Choosing moments to bound the energy of a seven-site cluster with nine bonds in the Hubbard model

The seven sites have one orbital each, and the nine bonds are 1–2–3–4–5, 1–4, 1–5, 1–6, 1–7 and 3–6. The Hamiltonian is H = −t Σ hᵢⱼ + U Σ nᵢ↑nᵢ↓, where hᵢⱼ = Σσ (c†ᵢσ cⱼσ + h.c.) hops along a bond. Here t = −1 and U = 6, so energies are in units of |t|.

E₀ is the lowest energy of this finite lattice model with eight electrons. Which of 11 families of constraints raise a lower bound on it most cheaply?

Bounds are rounded outwards (lower ones down, upper ones up), and in the table of candidates, shares between 1.5% and 2% are rounded down. Unless stated otherwise, gaps and percentages come from the printed numbers.

The one-electron levels are −2.569, −1.306, −0.444, 0, 0.509, 0.910 and 2.900, so eight free electrons close a shell below a gap of 0.509, at a total of −8.64. With the interaction, the best determinant found, which breaks spin symmetry with |n↑ − n↓| up to 0.88, gives E₀ ≤ 2.088, and a Lanczos vector of spin 0 over 1225 determinants gives E₀ ≤ 1.312. Their difference, 0.776, serves as the correlation energy.

A ground state makes the matrix ⟨A†B⟩ positive semidefinite for A, B in any list of operators, and has ⟨A†(Σnᵢ − 8)⟩ = 0, so the least ⟨H⟩ under these conditions is a lower bound. The first list has 1, cᵢσ, nᵢ, nᵢ↑nᵢ↓, cᵢ↑cᵢ↓, the spins Sᵢ and their adjoints. Averaging over spin rotations and the symmetry (2↔6) leaves 123 unknown moments, and the bound is −2.632. No state has the optimal moments found. They make site 3 empty, single and double with probabilities p₀ = 0.000, p₁ = 1.000 and p₂ = 0.000, for which Cauchy–Schwarz limits √(⟨h₂₃⟩² + ⟨h₃₄⟩² + ⟨h₃₆⟩²) to √(8p₁)(√p₀ + √p₂) = 0.00, yet they have √(1.114² + 0.717² + 1.114²) = 1.73.

At site 3 the equations of motion are
  [c₃↑, H] = c₂↑ + c₄↑ + c₆↑ + 6n₃↓c₃↑,
  [n₃↓c₃↑, H] = 6n₃↓c₃↑ + (n₃↓c₂↑ − S⁻₃c₂↓ + c†₂↓c₃↑c₃↓) + (n₃↓c₄↑ − S⁻₃c₄↓ + c†₄↓c₃↑c₃↓) + (n₃↓c₆↑ − S⁻₃c₆↓ + c†₆↓c₃↑c₃↓).
They suggest some of these 11 candidates, each taken together with adjoints, spin-rotated images and i ↔ j:
- Hubbard operators: nᵢ↓cᵢ↑ on the 7 sites
- hops: Σσ c†ᵢσ cⱼσ on the 9 bonds
- spin-flip hops: c†ᵢ↑cⱼ↓ on the 9 bonds
- spin-dressed electrons: Sᶻᵢcⱼ↑ + S⁻ᵢcⱼ↓ on the 9 bonds
- charge-dressed electrons: nᵢcⱼ↑ on the 9 bonds
- pair-dressed holes: c†ⱼ↓cᵢ↑cᵢ↓ on the 9 bonds
- spin-dressed Hubbard operators: Sᶻᵢ(nⱼ↓ − ½)cⱼ↑ + S⁻ᵢ(nⱼ↑ − ½)cⱼ↓ on the 9 bonds
- distant spin dressings: Sᶻᵢcₖ↑ + S⁻ᵢcₖ↓ on the 11 pairs i, k two bonds apart
- distant pair dressings: c†ₖ↓cᵢ↑cᵢ↓ on the 11 pairs i, k two bonds apart
- three-site density matrices: ρ ⪰ 0 on the 17 connected triples
- stationarity conditions: ⟨[H, A†B]⟩ = 0, true of any eigenstate, for A and B of the form cᵢ↑ or nᵢ↓cᵢ↑

Each round tries every candidate left. The table gives the share of the remaining gap that it closes, and in brackets the moments that it adds. Of those that close at least 2% and a third of the round's largest share, the best per added moment is kept. A row ends when its family is kept. We stop after six rounds. Figures for sets whose bounds aren't printed use unrounded values.

candidate | round 1 | round 2 | round 3 | round 4 | round 5 | round 6
Hubbard operators | 70% (47)
hops | 28% (122) | 0% (108) | 1% (102) | 1% (78) | 8% (78) | 0.3% (30)
spin-flip hops | 2% (92) | 0% (78) | 2% (55) | 0% (48) | 0% (48) | 0% (20)
spin-dressed electrons | 0% (163) | 55% (196)
charge-dressed electrons | 29% (159) | 17% (192) | 10% (273) | 15% (351) | 17% (454) | 8% (319)
pair-dressed holes | 40% (144) | 6% (190) | 8% (269) | 7% (358) | 7% (461) | 10% (310)
spin-dressed Hubbard operators | 0% (203) | 15% (196) | 23% (236) | 28% (405)
distant spin dressings | 0% (201) | 46% (224) | 35% (347)
distant pair dressings | 7% (179) | 8% (231) | 6% (359) | 10% (422) | 10% (563) | 13% (483)
three-site density matrices | 66% (808) | 47% (764) | 34% (636) | 21% (596) | 33% (468)
stationarity conditions | 0% (61) | 1% (43) | 1.6% (43) | 1% (43) | 1% (43) | 2% (19)

round | added | moments | largest block | seconds for the kept set | E₀ ≥ | gap/correlation energy
1 | Hubbard operators | 170 | 12 | 0.03 | 0.121 | 153%
2 | spin-dressed electrons | 366 | 26 | 0.07 | 0.780 | 69%
3 | distant spin dressings | 713 | 41 | 0.2 | 0.968 | 44%
4 | spin-dressed Hubbard operators | 1118 | 55 | 0.6 | 1.064 | 32%
5 | three-site density matrices | 1586 | 55 | 1.8 | 1.146 | 21%
6 | pair-dressed holes | 1896 | 69 | 3.1 | 1.162 | 19%

The spin-dressed electrons work together with the Hubbard operators: they raise the bound by under 0.001 in round 1, but by 0.659 in round 2. Once the Hubbard operators are in, the gain from three-site density matrices falls from 2.605 to 0.563. Leaving one family out of the final set multiplies its gap by 3.2 (Hubbard operators), 2.3 (spin-dressed electrons), 1.51 (distant spin dressings), 1.59 (spin-dressed Hubbard operators), 1.54 (three-site density matrices) and 1.11 (pair-dressed holes).

Here are some uncertified moments of the optima found, beside the symmetry-averaged trial state's. Spin correlations are left out where the energy needn't fix them yet.

moment | round 1 | round 2 | round 6 | trial state
⟨n₁⟩ | 1.218 | 1.222 | 1.242 | 1.321
⟨n₂⟩ | 1.091 | 1.101 | 1.099 | 1.047
⟨n₃⟩ | 1.186 | 1.157 | 1.102 | 1.055
⟨n₄⟩ | 1.187 | 1.172 | 1.188 | 1.220
⟨n₅⟩ | 1.178 | 1.157 | 1.170 | 1.188
⟨n₁↑n₁↓⟩ | 0.263 | 0.274 | 0.302 | 0.368
⟨n₂↑n₂↓⟩ | 0.108 | 0.125 | 0.125 | 0.078
⟨n₃↑n₃↓⟩ | 0.211 | 0.193 | 0.143 | 0.097
⟨n₄↑n₄↓⟩ | 0.218 | 0.212 | 0.232 | 0.263
⟨n₅↑n₅↓⟩ | 0.206 | 0.194 | 0.210 | 0.231
⟨h₁₂⟩ | −0.624 | −0.562 | −0.525 | −0.423
⟨h₁₄⟩ | −0.597 | −0.702 | −0.760 | −0.980
⟨h₁₅⟩ | −0.814 | −0.828 | −0.845 | −0.903
⟨h₁₇⟩ | −0.868 | −0.793 | −0.762 | −0.626
⟨h₂₃⟩ | −0.819 | −0.771 | −0.686 | −0.705
⟨S₁·S₂⟩ | – | −0.136 | −0.073 | −0.045
⟨S₁·S₄⟩ | – | −0.101 | −0.094 | −0.165
⟨S₁·S₅⟩ | – | −0.166 | −0.148 | −0.135
⟨S₁·S₇⟩ | – | −0.221 | −0.194 | −0.047

The mean occupations per one-electron orbital, each rounded on its own, are:

level | round 1 | round 2 | round 6 | trial state
−2.569 | 1.998 | 1.924 | 1.885 | 1.854
−1.306 | 1.903 | 1.805 | 1.796 | 1.810
−0.444 | 1.443 | 1.618 | 1.576 | 1.557
0.000 | 1.123 | 1.190 | 1.173 | 1.000
0.509 | 0.805 | 0.757 | 0.808 | 0.963
0.910 | 0.603 | 0.511 | 0.541 | 0.589
2.900 | 0.125 | 0.195 | 0.220 | 0.226

With the multipliers checked in interval arithmetic, the families kept give 1.162 ≤ E₀ ≤ 1.312. For other values of U, here is the bracket with the first list and Hubbard operators, and the share of it that one more family closes.

U | −8 | −2 | 1 | 2 | 4 | 8 | 16
E₀ ≤ | −34.563 | −13.938 | −6.420 | −4.485 | −1.302 | 3.709 | 12.458
E₀ ≥ | −35.379 | −14.301 | −6.591 | −5.020 | −2.314 | 2.419 | 11.030
hops | 0% | 0% | 0% | 0% | 0% | 0% | 0%
spin-flip hops | 0% | 0% | 0% | 0% | 0% | 0% | 0%
spin-dressed electrons | 10% | 22% | 69% | 55% | 51% | 58% | 60%
charge-dressed electrons | 40% | 34% | 27% | 17% | 15% | 19% | 29%
pair-dressed holes | 23% | 20% | 14% | 9% | 7% | 6% | 4%
spin-dressed Hubbard operators | 9% | 11% | 10% | 10% | 12% | 19% | 31%
distant spin dressings | 7% | 28% | 59% | 50% | 44% | 46% | 43%
distant pair dressings | 10% | 21% | 18% | 14% | 9% | 8% | 5%
three-site density matrices | 42% | 30% | 48% | 45% | 42% | 52% | 63%
stationarity conditions | 1% | 0.2% | 1% | 1% | 1% | 2% | 2%